Bottom of the lowest band, from local energies, in an orthorhombic lattice with space group Pbam

A particle in the infinite continuum has H = −∇² + V, where

V = −0.4 C₁ − 0.4 C₂ + 0.3 C₃
C₁ = cos z
C₂ = cos x cos y cos z
C₃ = sin 2x sin y

The coordinates are the phases bᵢ·r of the cell's reciprocal basis, so ∇² = ∂x² + 1.5∂y² + 2∂z², with energies in units of ħ²b₁²/2m. Reciprocal vectors G = (h, j, l) have integer entries, and |G|² = h² + 1.5j² + 2l². Bound the least energy E₀, which is measured from V's mean.

Bounds are rounded outwards (lower ones down, upper ones up). Percentages come from the printed numbers.

Term by term V ≥ −(0.4×1 + 0.4×1 + 0.3×1) = −1.1, and subdividing the cell proves V ≥ v = −0.834. To improve on E₀ ≥ −0.834, write H = (∇ + ∇S)†·(∇ + ∇S) + ε, with S real and periodic. Here ε = V + ∇²S − |∇S|² is the local energy of exp(−S). The first term is nonnegative and annihilates exp(−S), so min ε ≤ E₀ ≤ max ε (Barta).

Build S from C₁, C₂ and C₃. Each symmetrized wave C below has −∇²C = tC, so its coefficient in ∇Cᵢ·∇Cⱼ is that in CᵢCⱼ times (tᵢ + tⱼ − t)/2.

wave | t | size at most
C₁ | 2 | 1
C₂ | 4.5 | 1
C₃ | 5.5 | 1
C₄ = cos x cos y | 2.5 | 1
C₅ = cos 2x | 4 | 1
C₆ = cos 2y | 6 | 1
C₇ = sin 2x sin y cos z | 7.5 | 1
C₈ = cos 2z | 8 | 1
C₉ = sin x sin 2y cos z | 9 | 1
C₁₀ = cos 2x cos 2y | 10 | 1
C₁₁ = cos x cos y cos 2z | 10.5 | 1
C₁₂ = cos 2x cos 2z | 12 | 1
C₁₃ = cos 2y cos 2z | 14 | 1
C₁₄ = cos 4x | 16 | 1
C₁₅ = sin 3x sin 2y cos z | 17 | 1
C₁₆ = cos 2x cos 2y cos 2z | 18 | 1
C₁₇ = cos 4x cos 2y | 22 | 1

C₁² = 1/2 + (1/2) C₈, so |∇C₁|² = 1 − C₈
C₁C₂ = (1/2) C₄ + (1/2) C₁₁, so ∇C₁·∇C₂ = C₄ − C₁₁
C₁C₃ = C₇, so ∇C₁·∇C₃ = 0
C₂² = 1/8 + (1/8) C₅ + (1/8) C₆ + (1/8) C₈ + (1/8) C₁₀ + (1/8) C₁₂ + (1/8) C₁₃ + (1/8) C₁₆, so |∇C₂|² = 9/16 + (5/16) C₅ + (3/16) C₆ + (1/16) C₈ − (1/16) C₁₀ − (3/16) C₁₂ − (5/16) C₁₃ − (9/16) C₁₆
C₂C₃ = (1/4) C₉ + (1/4) C₁₅, so ∇C₂·∇C₃ = (1/8) C₉ − (7/8) C₁₅
C₃² = 1/4 − (1/4) C₆ − (1/4) C₁₄ + (1/4) C₁₇, so |∇C₃|² = 11/8 − (5/8) C₆ + (5/8) C₁₄ − (11/8) C₁₇

For S = s₁C₁ + s₂C₂ + s₃C₃, ε has mean −s₁² − 0.5625 s₂² − 1.375 s₃², and its terms include C₁ times −0.4 − 2 s₁, C₂ times −0.4 − 4.5 s₂ and C₃ times 0.3 − 5.5 s₃.

The coefficients −0.2, −4/45 and 3/55 would make ∇²S cancel V. Tuned for a term-by-term estimate, S = −0.2 C₁ − 0.089 C₂ + 0.054 C₃ gives
ε = −0.0484650625 + 0.0005 C₂ + 0.003 C₃ − 0.0356 C₄ − 0.0024753125 C₅ + 0.0003373125 C₆ + 0.0395049375 C₈ + 0.0012015 C₉ + 0.0004950625 C₁₀ + 0.0356 C₁₁ + 0.0014851875 C₁₂ + 0.0024753125 C₁₃ − 0.0018225 C₁₄ − 0.0084105 C₁₅ + 0.0044555625 C₁₆ + 0.0040095 C₁₇.
The waves add up to at most 0.14138 in size, so E₀ ≥ −0.1899.

Tuned for the true minimum, S = −0.15 C₁ − 0.095 C₂ + 0.057 C₃ gives
ε = −0.0320439375 − 0.1 C₁ + 0.0275 C₂ − 0.0135 C₃ − 0.0285 C₄ − 0.0028203125 C₅ + 0.0003384375 C₆ + 0.0219359375 C₈ + 0.00135375 C₉ + 0.0005640625 C₁₀ + 0.0285 C₁₁ + 0.0016921875 C₁₂ + 0.0028203125 C₁₃ − 0.002030625 C₁₄ − 0.00947625 C₁₅ + 0.0050765625 C₁₆ + 0.004467375 C₁₇.
At (0, π, 0), ε ≈ −0.1275, and subdivision proves −0.1337 ≤ ε ≤ 0.128 everywhere.

Since min ε is concave in S, it can be maximized numerically, and then proved by subdivision. The listed waves join S in order of their terms' sizes in the last ε above. The shortfall is measured from the upper end of −0.048108 ≤ E₀ ≤ −0.048107, which Ritz's method and a Schur complement give in 574 fully symmetric functions (the ground state is positive, so it has that symmetry).

waves in S | rounded coefficients of C₁, C₂, C₃ | E₀ ≥ | relative shortfall | time
C₁, C₂ and C₃ | −0.15, −0.095, 0.057 | −0.1316 | 174% | 77 ms
+ C₄, C₁₁ | −0.18, −0.091, 0.054 | −0.0859 | 79% | 0.2 s
+ C₈, C₁₅, C₁₆ | −0.20, −0.086, 0.054 | −0.0608 | 26% | 0.6 s
+ C₅, C₁₂, C₁₃, C₁₄, C₁₇ | −0.20, −0.087, 0.054 | −0.0536 | 11% | 1.3 s
+ C₆, C₇, C₉, C₁₀ | −0.20, −0.087, 0.054 | −0.0533 | 11% | 1.8 s
+ 17 more from the previous row's ε | −0.20, −0.088, 0.055 | −0.04859 | 1.0% | 1.1 s

Add one wave to C₁, C₂ and C₃ and optimize again, for six of the 14 others. C₄ with a rounded coefficient of −0.026 gives E₀ ≥ −0.0869 (removing 54% of the shortfall), C₈ with 0.0083 gives −0.0954 (43%), C₁₁ with 0.0059 gives −0.0871 (53%), C₁₆ with 0.0011 gives −0.1195 (14%) and C₁₇ with −0.00017 gives −0.1291 (3.0%). C₁₅ removes little or nothing.

Second-order perturbation theory gives −0.4²×(1/2)/2 − 0.4²×(1/8)/4.5 − 0.3²×(1/4)/5.5 ≈ −0.048535, which is provably too low, by about 0.89% of |E₀|.